Casimir inequalities for the spin-(½, 1, 1) Heisenberg chain with pendant triangles

Each cell n ∈ ℤ has spins aₙ, bₙ and cₙ of lengths ½, 1 and 1 (ħ = 1), and

H = Σₙ [2 aₙ·aₙ₊₁ + aₙ·bₙ + aₙ·cₙ − 2 bₙ·cₙ].

Bound the ground-state energy per cell, e, in exact rationals by adding angular momenta.

Bounds and percentage ranges are rounded outwards (lower ends down, upper ends up), but a fraction's decimal after ≈ is rounded to the nearest. The gap and percentages come from the printed bounds.

Averaged over n, let x = ⟨aₙ·aₙ₊₁⟩, y = ⟨aₙ·bₙ + aₙ·cₙ⟩/2 and z = ⟨bₙ·cₙ⟩, so that e = 2x + 2y − 2z. A block here is two groups of spins, with one coupling inside each and one between them. The pairs in a group of total length A add up to [A(A + 1) − Σs(s + 1)]/2, and groups of lengths A ≥ B have a scalar product in [−B(A + 1), AB]. A block's lowest level, averaged over its images under the lattice's symmetries, is a linear inequality on the means, and a linear program combines these.

Single bonds give x ≥ −3/4, y ≥ −1 and z ≤ 1, so e ≥ −3/2 − 2 − 2 = −11/2 = −5.5.

Blocks of three spins:
- a₂·(a₁ + a₃) ≥ −½×(1 + 1), so x ≥ −1/2 (the last optimum had −3/4).
- a₁·(b₁ + c₁) ≥ −½×(2 + 1), so y ≥ −3/4 (was −1).
Then e = 2x + 2y − 2z ≥ −1 − 3/2 − 2 = −9/2 = −4.5. An optimal point is x = −1/2, y = −3/4, z = 1.

Blocks of four spins:
- a₁·(b₁ + c₁ + a₂) ≥ −½×(5/2 + 1), so x + 2y ≥ −7/4 (was −2).
- a₂·(a₁ + b₂ + a₃) ≥ −½×(2 + 1), so 2x + y ≥ −3/2 (was −7/4).
Then e = (2/3)(x + 2y) + (2/3)(2x + y) − 2z ≥ −7/6 − 1 − 2 = −25/6 ≈ −4.1667. An optimal point is x = −5/12, y = −2/3, z = 1.

Blocks of five spins:
- a₂·(a₁ + b₂ + c₂ + a₃) ≥ −½×(3 + 1), so x + y ≥ −1 (was −13/12).
Then e = 2(x + y) − 2z ≥ −2 − 2 = −4. An optimal point is x = −1/2, y = −1/2, z = 1. Such blocks of six gain nothing in x, y and z alone.

All two-group blocks of up to six among seven consecutive spins (ordered a₁, b₁, c₁, a₂, …), with 10 unknowns, stay at −4.

From above, take products of blocks in which two groups at full length are coupled to their least total spin. The projection theorem gives the moments, and a bond between blocks has their product. Periods of 1, 2 and 3 cells were searched.
- Single spins, repeated every two cells: point a₁, b₂, c₂ up and b₁, c₁, a₂ down. Then x = −1/4, y = −1/2 and z = 1, so e ≤ −7/2 = −3.5.
- Pairs: nothing lower was found.
- Up to five spins, repeated every two cells: couple b₁ + c₁ (spin 2) with a₁ to total spin 3/2, pointing up, so that, for example, ⟨a₁·b₁⟩ = −3/4, ⟨bᶻ₁⟩ = 9/10 and ⟨aᶻ₁⟩ = −3/10; likewise b₂ + c₂ with a₂, pointing down. Then x = −9/100, y = −3/4 and z = 1, so e ≤ −92/25 = −3.68.

Numerically, locally translation-invariant density matrices on 8 spins certify e ≥ −3.969 (0.6 s for the best cluster tried), and a matrix-product state of bond dimension 32 certifies e ≤ −3.931 (2 s). The gap between the rational bounds −4 and −92/25 is 0.320, about 8.1% of |e| ≈ 3.931. By the numerical bounds, the rational lower bound's own error is 9 to 22% of that gap.

The matrix-product state has x = −0.300, y = −0.666 and z = 1.000 (uncertified). Its excess over −4, which includes its own error, is the sum of each inequality's slack times its multiplier:

inequality | slack | multiplier | product
x + y ≥ −1 | 0.034 | 2 | 0.068
z ≤ 1 | 0.000 | 2 | 0.000

These products, from the rounded means, add up to 0.068.